Is there a gap in a qubit chain with the moves 0010 ↔ 1000 and 0101 ↔ 0110?

Each site of an infinite chain has the states |0⟩, |1⟩, and H = Σhᵢ, where hᵢ acts on 4 consecutive sites as 3P₁ + P₂ + (1/2)P₃, with orthogonal projectors on
P₁: 2|0010⟩ − 3|1000⟩
P₂: |0101⟩ + 3|0110⟩
P₃: the span of |1011⟩, |1110⟩
Bound Δ, the infimum of the positive spectrum over all finite defects and domain walls between zero-energy states.

All bounds are rounded outwards (lower ones down, upper ones up). The percentage width comes from the printed bounds, as does the percentage after “at least”, which is rounded down.

The moves conserve the count N(1). Up to period 3, the repeating patterns on which no term acts are 0 and 1.

Upper bounds. H maps a finite defect in such patterns only to other shapes and positions of it, and any positive level among these is at least Δ (z is the Bloch phase per step, tried at ±1). A search of hundreds of defects for low levels gave these examples:
- …111 010 111… and …111 0110 111… form a closed class, which stays in place. On it 10H = [[11,3], [3,24]]. Here the lowest level is (35 − √205)/20 ≤ 1.035.
- …111 0000 111… and …111 00100 111… form a closed class, which stays in place. On it 26H = [[67,−36], [−36,37]]. Here the lowest level is 1/2.
- …000 1 000… only hops, in steps of 2. On it 13H = 39 − 18z − 18z⁻¹. At z = 1 this is 3/13.
- …000 10010 111… reaches more than 1000 shapes. Keeping 3, 10, 40, 200, 1000 of them, always adding the narrowest neighbour (widths up to 5, 8, 14, 29, 65), and minimizing ⟨H²⟩/⟨H⟩, which ignores zero modes, gives Δ ≤ 2.16, 1.13, 0.311, 0.0269, 0.0260.

On 5 sites, h₁+h₂ splits the strings on which it acts into connected classes:
00010 01000 (and 2 more with this spectrum): [[12,−18], [−18,27]]/13, eigenvalues 0, 3
00101 00110 10001: [[133,39,−180], [39,117,0], [−180,0,270]]/130, characteristic polynomial x(65x² − 260x + 189), eigenvalues 0, 0.955, 3.05
01010 01100: [[1,3], [3,9]]/10, eigenvalues 0, 1
01011 01101: [[6,3], [3,9]]/10, characteristic polynomial 20x² − 30x + 9, eigenvalues (15 − 3√5)/20, (15 + 3√5)/20
01110 (and 5 more with this spectrum): 1/2
10101 10110: [[1,3], [3,14]]/10, characteristic polynomial 20x² − 30x + 1, eigenvalues (15 − √205)/20, (15 + √205)/20

On 7 sites, h₁+h₂+h₃+h₄ has these lowest classes:
0010101 0010110 0011001 0011010 1000101 1000110 1010001: [[146,39,39,0,−180,0,0], [39,315,0,39,0,−180,0], [39,0,117,0,0,0,0], [0,39,0,117,0,0,0], [−180,0,0,0,403,39,−180], [0,−180,0,0,39,387,0], [0,0,0,0,−180,0,270]]/130, eigenvalues 0.0211, 0.793, 0.922, 1.42, …
0101010 0101100 0110010 0110100 0111000: [[26,39,39,0,0], [39,195,0,39,0], [39,0,237,0,−180], [0,39,0,117,0], [0,0,−180,0,335]]/130, eigenvalues 0.0451, 0.774, 0.858, 1.68, …
1010010 1010100 1011000: [[120,0,−180], [0,13,39], [−180,39,452]]/130, characteristic polynomial 260x³ − 1170x² + 427x − 12, eigenvalues 0.0307, 0.367, 4.10
1010101 1010110 1011001 1011010: [[2,3,3,0], [3,15,0,3], [3,0,14,0], [0,3,0,14]]/10, characteristic polynomial 2000x⁴ − 9000x³ + 13500x² − 7030x + 411, eigenvalues 0.0666, 1.17, 1.47, 1.79
1100101 1100110 1110001: [[133,39,−180], [39,117,0], [−180,0,335]]/130, characteristic polynomial 130x³ − 585x² + 503x − 54, eigenvalues 0.125, 0.978, 3.40
1101010 1101100: [[1,3], [3,14]]/10, characteristic polynomial 20x² − 30x + 1, eigenvalues (15 − √205)/20, (15 + √205)/20

Lower bounds. Let εₘ be the least nonzero level of m consecutive terms with open ends. Terms more than 3 apart commute, so their products are ≥ 0, and ‖h‖ ≤ 3. Squaring the block and adding its translates, as Knabe did, then gives Δ ≥ (mεₘ − 3² × 3)/(m − 3), which no length below makes positive. More flexibly, a semidefinite program makes Σᵢⱼhᵢhⱼ/(m − |i − j|) − γΣhᵢ/m + Y⊗1 − 1⊗Y ≥ 0 on the block, where Y acts on the excited states of m − 1 terms, within each class of strings that they connect. Over all translates Y cancels and only distant products are missing, so H² ≥ γH and Δ ≥ γ.
m | largest matrix | εₘ ≥ | in the class of | unknowns in Y | γ | seconds
4 | 8 | 0.0210 | 0010101 | 65 | fails (≈ −1.3) | 0.08
5 | 12 | 0.00340 | 10010010 | 221 | fails (≈ −0.78) | 0.2
6 | 29 | 0.00335 | 100100101 | 728 | fails (≈ −0.0096) | 0.5
7 | 46 | 0.0170 | 0000010101 | 2459 | 0.0156 | 7
8 | 103 | 0.0157 | 00000010101 | 8250 | 0.0214 | 120
9 | 170 | 0.0157 | 000000010101 | – | not run | 0.5

What mattered at m = 7. Each version of that inequality is limited by a worst block state (uncertified), whose products at distance 0, 1, … add up to about the best γ, in units of its energy. With Y = 0 it has 23, 20, 1, 46, 1, 7, 2% of its energy on successive terms, whereas Y forces equal shares.
version | % of its energy in the leading parts of h | products by distance | γ
Y = 0 | P₁: 83, P₂: 15, P₃: 2 | 2.658, −0.008, −1.666, −2.028, 0.062, 0.032, 0.011 | none
no products beyond distance 3 | P₁: 61, P₂: 27, P₃: 12 | 2.159, 0.004, −1.174, −1.137 | none
full | P₂: 45, P₃: 29, P₁: 26 | 1.3841, −0.0419, −1.2756, −0.0607, 0.0008, 0.0088, 0.0001 | 0.0156

So 0.0214 ≤ Δ ≤ 0.0260, a width of 18% of the upper bound. The level ε₉ ≤ 0.0158, with ≈0, <1, <1, 1, <1, 4, <1, 73, 22% of its energy on successive terms, lies at least 26% below Δ: the ends put it inside the bulk gap.